A strict-correlation bound on the ground state of three electrons hopping on 12 sites in a row

A finite lattice model has three spin-½ electrons, at most two per site. The sites are at A 0, B 1, C 2, D 3, E 4, F 5, G 6, H 7, J 8, K 9, L 10, M 11. The screened pair energy 200 exp(−r/3)/r is rounded to w = 143, 51, 25, 13, 8, 5, 3, 2, 1, 1, 0 at distances r = 1, 2, 3, 4, 5, 6, 7, 8, 9, 10, 11. A pair on one site has w = 210. A uniform field, adding 43 per unit of the first coordinate, gives the rounded site energies v = A 0, B 43, C 86, D 129, E 172, F 215, G 258, H 301, J 344, K 387, L 430, M 473. With n_i counting the particles on site i, the Hamiltonian is Ĥ = T + Σ v_i n_i + W, where W is the total repulsion and T hops with amplitude −t = −30 along the bonds AB, BC, CD, DE, EF, FG, GH, HJ, JK, KL, LM. E₀ is its lowest eigenvalue.

Bounds are rounded outwards (lower ones down, upper ones up). Gaps come from the printed numbers.

The pair energies are
    A   B   C   D   E   F   G   H   J   K   L   M
A 210 143  51  25  13   8   5   3   2   1   1   0
B     210 143  51  25  13   8   5   3   2   1   1
C         210 143  51  25  13   8   5   3   2   1
D             210 143  51  25  13   8   5   3   2
E                 210 143  51  25  13   8   5   3
F                     210 143  51  25  13   8   5
G                         210 143  51  25  13   8
H                             210 143  51  25  13
J                                 210 143  51  25
K                                     210 143  51
L                                         210 143
M                                             210

Upper bounds. Without hopping, the best configuration (list of occupied sites) is ACE, with repulsion 51 + 13 + 51 = 115 and site energy 258, so E₀ ≤ 373. A trial vector from diagonalizing 792 states of least |S_z| gives E₀ ≤ 289.85, with ⟨n⟩ = A 1.13, B 0.51, C 0.36, D 0.29, E 0.47, F 0.21, G 0.03, H 0.002, J 9×10⁻⁵, K 2×10⁻⁶, L 4×10⁻⁸, M ≈0. Gaps are relative to the 83.15 that hopping gains.

Lower bounds. For any potential u, Ĥ = (T + Σ (v_i + u_i) n_i) + (W − Σ u_i n_i). The first part describes free fermions, and is at least the sum of its lowest filled levels, which are rounded down here. The second is classical, and is at least its minimum over the 352 configurations.
1. Take u = 0. The filled levels sum to −2·17.55 + 39.91 = 4.81. The classical minimum is 13, at AFM (tied with AGM). So E₀ ≥ 17.81 (gap 327%).
2. Take u = −v, which leaves bare hopping. The filled levels sum to −2·58.26 − 53.13 = −169.65. The classical minimum is 115 + 258 = 373, at ACE. So E₀ ≥ 203.35 (gap 104%).
3. Take the mean field of the trial occupations, Σ_{j≠i} w_ij ⟨n_j⟩ + 105⟨n_i⟩, rounded and shifted: u = (221, 292, 235, 211, 164, 129, 75, 36, 17, 8, 4, 0). The filled levels sum to 2·213.03 + 279.87 = 705.93. The classical minimum is 115 − 632 = −517, at BDF. So E₀ ≥ 188.93 (gap 121%).
4. Maximize over u, which is Kohn–Sham theory with the strictly correlated functional, and round: u = (208, 210, 149, 115, 72, 41, 26, 19, 15, 12, 11, 0). The filled levels sum to 2·184.01 + 197.55 = 565.57. The classical minimum is 219 − 533 = −314, at ABD (tied with ACE, ACF, ACG, ACH, ACJ, ACK and ACL). So E₀ ≥ 251.57 (gap 46%).

Before u is rounded, mixtures of the free ground states and of the classical minima share one density, A 1.00, B 0.48, C 0.52, D 0.48, E 0.37, F 0.13, G 0.02, H 0.001, J ≈0, K ≈0, L ≈0, M ≈0 (uncertified). The determinant of the filled levels is itself a trial state, with energy at most 330.6. The gap of 38.28 has two sources: the trial vector lies 15.82 above step 4's sum of levels and 22.46 above its classical minimum. Eight of the vector's likeliest configurations are
configuration | repulsion W | Σu | W − Σu above its minimum | probability
ABE | 143 + 13 + 25 = 181 | 490 | 5 | 0.202
ACE | 51 + 13 + 51 = 115 | 429 | 0 | 0.165
ABD | 143 + 25 + 51 = 219 | 533 | 0 | 0.139
ACF | 51 + 8 + 25 = 84 | 398 | 0 | 0.095
AAD | 210 + 25 + 25 = 260 | 531 | 43 | 0.076
AAE | 210 + 13 + 13 = 236 | 488 | 62 | 0.070
ABF | 143 + 8 + 13 = 164 | 459 | 19 | 0.068
ACD | 51 + 25 + 143 = 219 | 472 | 61 | 0.034

Changing the hopping, with u optimized anew and each gap relative to that hopping's gain:
t | E₀ ≥, with u = 0 | E₀ ≥, best u | E₀ ≤ | gap
3 | 55.5 | 366.98 | 371.60 | 330%
8 | 53.0 | 347.43 | 363.63 | 173%
30 | 17.8 | 251.57 | 289.85 | 46%
80 | −149.5 | 26.34 | 76.60 | 17%
300 | −1206.5 | −1115.09 | −1038.56 | 5.4%